A lower bound worked in full for formaldoxime (H₂CNOH) with C–N at 1.8 Å, (4e, 4o)

The model geometry is planar Cs, with these bond lengths in Å: C–N 1.26; N–O 1.39; C–H1 1.09; C–H2 1.08; O–H3 0.97. Angles: O–N–C 116°, H1–C–N 124°, H2–C–N 116°, H3–O–N 105°. Dihedrals: O–N–C–H1 0°, H3–O–N–C 180°. From there C–N is set to 1.8 Å, the pieces moving rigidly. H is the Coulomb Hamiltonian of 4 electrons in the 4 natural orbitals of a ¹A′ CASSCF/cc-pVDZ solution, with 10 inner orbitals (9 a′, 1 a″) kept full.

Orbitals (Cs labels; main atomic weights):
1 (a′): σ(C–N); N 2p 54%, C 2p 33%
2 (a″): π(C–N); N 2p 49%, C 2p 48%
3 (a″): π*(C–N); C 2p 51%, N 2p 45%
4 (a′): σ*(C–N); C 2p 37%, N 2p 37%

With E_pq = Σ_σ a†_pσ a_qσ, and leaving out the constant energy of the nuclei and inner orbitals, H = Σ h_pq E_pq + ½ Σ (pq|rs)(E_pq E_rs − δ_qr E_ps). The integrals below, rounded to whole millihartrees (mEh), define this finite model, whose lower bounds say nothing about the continuum. Those not related to them by permutation symmetry are zero.
h₁₁ = −1975, h₂₂ = −1621, h₃₃ = −1526, h₄₄ = −1583, h₁₄ = −93, h₂₃ = −129
(11|11) = 573, (22|22) = 432, (33|33) = 468, (44|44) = 610, (11|22) = 449, (11|33) = 454, (11|44) = 575, (22|33) = 445, (22|44) = 465, (33|44) = 481
(12|12) = 30, (13|13) = 17, (14|14) = 185, (23|23) = 180, (24|24) = 26, (34|34) = 32
(11|14) = 39, (11|23) = 46, (12|13) = −1, (12|24) = −3, (12|34) = 28, (13|24) = 20, (13|34) = −2, (14|22) = 25, (14|23) = 146, (14|33) = 23, (14|44) = 28, (22|23) = 35, (23|33) = 29, (23|44) = 31, (24|34) = −3

Enclose its lowest singlet energy E by a trial state and a certificate short enough to check.

Energy bounds are rounded outwards (lower ones down, upper ones up), and floors on eigenvalues and the certificate's constant are rounded down. Gaps come from the printed energies.

The determinant Φ with occupations |2200⟩ has E₀ = 2h₁₁ + 2h₂₂ + (11|11) + (22|22) + 4(11|22) − 2(12|12) = −4451. These orthogonal functions have its spin:
E₃₂²Φ/2, with coupling to Φ (23|23) = 180, lies −2h₂₂ + 2h₃₃ − (22|22) + (33|33) − 4(11|22) + 4(11|33) + 2(12|12) − 2(13|13) = 272 above it
E₄₁²Φ/2, with coupling to Φ (14|14) = 185, lies −2h₁₁ + 2h₄₄ − (11|11) + (44|44) − 4(11|22) + 4(22|44) + 2(12|12) − 2(24|24) = 893 above it
E₃₂E₄₁Φ, with squared norm 4 and coupling to Φ −2(13|24) + 4(14|23) = 544
E₃₁²E₄₂²Φ/4, with coupling to Φ 0
On Φ and these, H − E₀ has the lower triangle [0; 180, 272; 185, 0, 893; 544, 528, 528, 3710; 0, 185, 180, 544, 1171]. The coefficients 1, −0.39, −0.16, −0.07, 0.11 give E ≤ −4451 − 169.1105/1.2094 ≤ −4590.83. Full CI, which is numerically exact, gives E ≤ −4598.901, so the correlation energy E₀ − E is 147.901 mEh.

On 4 electrons, H is a sum over pairs of K = (h + h′)/3 + v, where h and h′ act on the pair's two electrons and v is their repulsion. A singlet has on average 3 singlet and 3 triplet pairs. Each costs at least K's lowest eigenvalue for its spin (the D condition). The normalized pair 11 has 2×(−1975)/3 + 573 = −743.7, and 12 has (−1975 − 1621)/3 + 449 ± 30. Here are K's blocks, as rounded lower triangles, each with a floor on its eigenvalues that was proved by exact elimination.
Singlet 11, 14, 22, 23, 33, 44: [−743.7; 11.3, −426.0; 30.0, −4.2, −648.7; −1.4, 48.0, −11.3, −424.0; 17.0, −2.8, 180.0, −19.8, −549.3; 185.0, −4.2, 26.0, −4.2, 32.0, −445.3] ≥ −835.6
Singlet 12, 13, 24, 34: [−719.7; 2.0, −696.0; −9.0, 174.0, −577.0; 166.0, −10.0, −15.0, −523.3] ≥ −823.9
Triplet 12, 13, 24, 34: [−779.7; 4.0, −730.0; 3.0, −118.0, −629.0; −126.0, 6.0, −9.0, −587.3] ≥ −842.7
Triplet 14, 23: [−796.0; 8.0, −784.0] ≥ −800.0
So E ≥ −3×835.6 − 3×842.7 = −5034.9, a gap of 295% of the correlation energy.

Holes give the Q condition. The full shell has the Fock elements F₁₁ = −1975 + 573 + 2×449 − 30 + 2×454 − 17 + 2×575 − 185 = 1322, F₂₂ = −1621 + 432 + 2×449 − 30 + 2×445 − 180 + 2×465 − 26 = 1293, F₃₃ = −1526 + 468 + 2×454 − 17 + 2×445 − 180 + 2×481 − 32 = 1473, F₄₄ = −1583 + 610 + 2×575 − 185 + 2×465 − 26 + 2×481 − 32 = 1826, F₁₄ = 75 and F₂₃ = 93, and the energy tr(h + F) = −791. Its 4 holes have −F for h and the same repulsion, and form 3 singlet and 3 triplet pairs.
Singlet 11, 14, 22, 23, 33, 44: [−308.3; 19.8, −289.3; 30.0, −4.2, −430.0; −1.4, 48.0, 5.7, −297.0; 17.0, −2.8, 180.0, −2.8, −514.0; 185.0, 4.2, 26.0, −4.2, 32.0, −607.3] ≥ −699.4
Singlet 12, 13, 24, 34: [−392.7; 14.0, −460.7; −3.0, 174.0, −548.7; 166.0, −4.0, −3.0, −586.7] ≥ −689.0
Triplet 12, 13, 24, 34: [−452.7; 16.0, −494.7; −3.0, −118.0, −600.7; −126.0, 0, 3.0, −650.7] ≥ −712.8
Triplet 14, 23: [−659.3; 8.0, −657.0] ≥ −666.3
So E ≥ −791 − 3×699.4 − 3×712.8 = −5027.6, a gap of 290%.

Subtracting squares first does better. Let γ_pq = ⟨E_pq⟩ and Γ_pq,rs = Σ_στ ⟨a†_pσ a†_qτ a_sτ a_rσ⟩ = Γ_qp,sr = Γ_rs,pq in a real state, so that ⟨H⟩ = Σ h_pq γ_pq + ½ Σ (pr|qs) Γ_pq,rs. ‖B‖² is ⟨B†B⟩ summed over any spin components, P†_pq = a†_p↑a†_q↓ + a†_q↑a†_p↓ (one term if p = q), and σ_pq = a†_p σ a_q with Pauli's matrices.
s₁ = ‖E₁₄ + 0.6E₂₃ + 0.45E₃₂ + 0.27E₄₁‖² = 0.0729γ₁₁ + 0.2025γ₂₂ + 0.36γ₃₃ + γ₄₄ + 1.0729Γ₁₄,₄₁ + 0.5625Γ₂₃,₃₂ + 0.54Γ₁₁,₄₄ + 1.224Γ₁₂,₄₃ + 1.443Γ₁₃,₄₂ + 0.54Γ₂₂,₃₃
s₂ = ‖E₁₂ + 0.66E₄₃ − 0.04E₂₄‖² = γ₂₂ + 0.4356γ₃₃ + 0.0016γ₄₄ + Γ₁₂,₂₁ + 0.0016Γ₂₄,₄₂ + 0.4356Γ₃₄,₄₃ + 1.32Γ₁₃,₂₄ − 0.08Γ₁₄,₂₂ − 0.0528Γ₂₃,₄₄
s₃ = ‖P†₁₁ + 0.25P†₂₂ + 0.2P†₄₄ + 0.09P†₃₃‖² = 1.1106 − γ₁₁ − 0.0625γ₂₂ − 0.0081γ₃₃ − 0.04γ₄₄ + 0.5Γ₁₁,₁₁ + 0.03125Γ₂₂,₂₂ + 0.00405Γ₃₃,₃₃ + 0.02Γ₄₄,₄₄ + 0.25Γ₁₁,₂₂ + 0.09Γ₁₁,₃₃ + 0.2Γ₁₁,₄₄ + 0.0225Γ₂₂,₃₃ + 0.05Γ₂₂,₄₄ + 0.018Γ₃₃,₄₄
s₄ = ‖σ₁₁ + 0.69σ₂₂‖² = 3γ₁₁ + 1.4283γ₂₂ − 3Γ₁₁,₁₁ − 1.38Γ₁₂,₁₂ − 2.76Γ₁₂,₂₁ − 1.4283Γ₂₂,₂₂
s₅ = ‖σ₁₄ + 0.49σ₂₃ − 0.29σ₃₂ − 0.23σ₄₁‖² = 0.1587γ₁₁ + 0.2523γ₂₂ + 0.7203γ₃₃ + 3γ₄₄ − 2.1058Γ₁₄,₁₄ − 1.0529Γ₁₄,₄₁ − 0.6484Γ₂₃,₂₃ − 0.3242Γ₂₃,₃₂ + 1.38Γ₁₁,₄₄ + 1.6108Γ₁₂,₃₄ + 0.8054Γ₁₂,₄₃ − 2.2268Γ₁₃,₂₄ − 1.1134Γ₁₃,₄₂ + 0.8526Γ₂₂,₃₃
s₆ = ‖P†₂₂ − 0.37P†₂₃ + 0.33P†₃₃‖² = 1.3827 − 1.1369γ₂₂ − 0.2458γ₃₃ + 0.9842γ₂₃ + 0.5Γ₂₂,₂₂ + 0.1369Γ₂₃,₂₃ + 0.1369Γ₂₃,₃₂ + 0.05445Γ₃₃,₃₃ − 0.74Γ₂₂,₂₃ + 0.33Γ₂₂,₃₃ − 0.2442Γ₂₃,₃₃
s₇ = ‖P†₁₁ + 0.76P†₁₄‖² = 2.1552 − 1.5776γ₁₁ − 0.5776γ₄₄ − 1.52γ₁₄ + 0.5Γ₁₁,₁₁ + 0.5776Γ₁₄,₁₄ + 0.5776Γ₁₄,₄₁ + 1.52Γ₁₁,₁₄
s₈ = ‖P†₂₂ + 0.3P†₃₃ − 0.29P†₁₁ + 0.04P†₄₄‖² = 1.1757 − 0.0841γ₁₁ − γ₂₂ − 0.09γ₃₃ − 0.0016γ₄₄ + 0.04205Γ₁₁,₁₁ + 0.5Γ₂₂,₂₂ + 0.045Γ₃₃,₃₃ + 0.0008Γ₄₄,₄₄ − 0.29Γ₁₁,₂₂ − 0.087Γ₁₁,₃₃ − 0.0116Γ₁₁,₄₄ + 0.3Γ₂₂,₃₃ + 0.04Γ₂₂,₄₄ + 0.012Γ₃₃,₄₄
s₉ = ‖E₂₄ + 0.05E₄₃ + 0.01E₁₂‖² = 0.0001γ₂₂ + 0.0025γ₃₃ + γ₄₄ + 0.0001Γ₁₂,₂₁ + Γ₂₄,₄₂ + 0.0025Γ₃₄,₄₃ + 0.001Γ₁₃,₂₄ + 0.02Γ₁₄,₂₂ + 0.1Γ₂₃,₄₄

In ⟨H⟩ − 215s₁ − 72.7s₂ − 129s₃ − 22.1s₄ − 20s₅ − 26s₆ − 11s₇ − 21s₈ − 5s₉, these coefficients change:
constant: −1.1106×129 − 1.3827×26 − 2.1552×11 − 1.1757×21 ≥ −227.62
γ₁₁: −1975 − 0.0729×215 + 129 − 3×22.1 − 0.1587×20 + 1.5776×11 + 0.0841×21 ≈ −1912.03
γ₂₂: −1621 − 0.2025×215 − 72.7 + 0.0625×129 − 1.4283×22.1 − 0.2523×20 + 1.1369×26 + 21 − 0.0001×5 ≈ −1715.23
γ₃₃: −1526 − 0.36×215 − 0.4356×72.7 + 0.0081×129 − 0.7203×20 + 0.2458×26 + 0.09×21 − 0.0025×5 ≈ −1640.16
γ₄₄: −1583 − 215 − 0.0016×72.7 + 0.04×129 − 3×20 + 0.5776×11 + 0.0016×21 − 5 ≈ −1851.57
γ₁₄: −186 + 1.52×11 = −169.28
γ₂₃: −258 − 0.9842×26 ≈ −283.59
Γ₁₁,₁₁: 286.5 − 0.5×129 + 3×22.1 − 0.5×11 − 0.04205×21 ≈ 281.92
Γ₁₂,₁₂: 449 + 1.38×22.1 ≈ 479.5
Γ₁₂,₂₁: 30 − 72.7 + 2.76×22.1 − 0.0001×5 ≈ 18.3
Γ₁₄,₁₄: 575 + 2.1058×20 − 0.5776×11 ≈ 610.76
Γ₁₄,₄₁: 185 − 1.0729×215 + 1.0529×20 − 0.5776×11 ≈ −30.97
Γ₂₂,₂₂: 216 − 0.03125×129 + 1.4283×22.1 − 0.5×26 − 0.5×21 ≈ 220.03
Γ₂₃,₂₃: 445 + 0.6484×20 − 0.1369×26 ≈ 454.41
Γ₂₃,₃₂: 180 − 0.5625×215 + 0.3242×20 − 0.1369×26 ≈ 61.99
Γ₂₄,₄₂: 26 − 0.0016×72.7 − 5 ≈ 20.88
Γ₃₃,₃₃: 234 − 0.00405×129 − 0.05445×26 − 0.045×21 ≈ 231.12
Γ₃₄,₄₃: 32 − 0.4356×72.7 − 0.0025×5 ≈ 0.32
Γ₄₄,₄₄: 305 − 0.02×129 − 0.0008×21 ≈ 302.4
Γ₁₁,₁₄: 78 − 1.52×11 = 61.28
Γ₁₁,₂₂: 30 − 0.25×129 + 0.29×21 = 3.84
Γ₁₁,₃₃: 17 − 0.09×129 + 0.087×21 ≈ 7.22
Γ₁₁,₄₄: 185 − 0.54×215 − 0.2×129 − 1.38×20 + 0.0116×21 ≈ 15.74
Γ₁₂,₃₄: 40 − 1.6108×20 ≈ 7.78
Γ₁₂,₄₃: 292 − 1.224×215 − 0.8054×20 ≈ 12.73
Γ₁₃,₂₄: 56 − 1.32×72.7 + 2.2268×20 − 0.001×5 ≈ 4.57
Γ₁₃,₄₂: 292 − 1.443×215 + 1.1134×20 ≈ 4.02
Γ₁₄,₂₂: −6 + 0.08×72.7 − 0.02×5 ≈ −0.28
Γ₂₂,₂₃: 70 + 0.74×26 = 89.24
Γ₂₂,₃₃: 180 − 0.54×215 − 0.0225×129 − 0.8526×20 − 0.33×26 − 0.3×21 ≈ 29.07
Γ₂₂,₄₄: 26 − 0.05×129 − 0.04×21 = 18.71
Γ₂₃,₃₃: 58 + 0.2442×26 ≈ 64.35
Γ₂₃,₄₄: −6 + 0.0528×72.7 − 0.1×5 ≈ −2.66
Γ₃₃,₄₄: 32 − 0.018×129 − 0.012×21 ≈ 29.43
Sharing each, unrounded, among its equal moments gives new integrals, and a new K.
Singlet 11, 14, 22, 23, 33, 44: [−710.85; 3.43, −674.74; 3.84, −0.20, −703.42; −1.41, 48.00, −3.74, −602.07; 7.22, −2.83, 29.07, −21.34, −631.21; 15.74, −0.30, 18.71, −1.88, 29.43, −629.57] ≥ −714.63
Singlet 12, 13, 24, 34: [−711.29; −2.26, −713.06; −6.21, 4.30, −703.05; 10.26, −7.21, −19.26, −682.59] ≥ −714.70
Triplet 12, 13, 24, 34: [−747.88; −0.26, −747.06; 0.21, 0.27, −744.82; −2.47, 3.21, −13.26, −683.23] ≥ −748.36
Triplet 14, 23: [−612.80; 8.00, −726.04] ≥ −726.61
So E ≥ −227.62 − 3×714.70 − 3×748.36 = −4616.80, a gap of 12%, and with the short trial state −4616.80 ≤ E ≤ −4590.83.

What each square buys, with the weights optimized afresh each time:
square | E ≥ with those up to it | E ≥ with all but it
s₁ | −4759.6 | −4983
s₂ | −4705.1 | −4725.9
s₃ | −4696.0 | −4667.6
s₄ | −4673.4 | −4687.1
s₅ | −4653.4 | −4642.6
s₆ | −4636.1 | −4626.9
s₇ | −4625.8 | −4628.3
s₈ | −4616.8 | −4625.5
s₉ | −4615.8 | −4616.8

A semidefinite program over all squares of aa, a†a† and a†a (DQG) certifies −4606.07 (a gap of 4.8%, in 0.02 s). Adding T1 and T2′, the sums of two squares of cubic operators whose three-electron terms cancel, gives −4599.761 (a gap of 0.58%, in 0.06 s).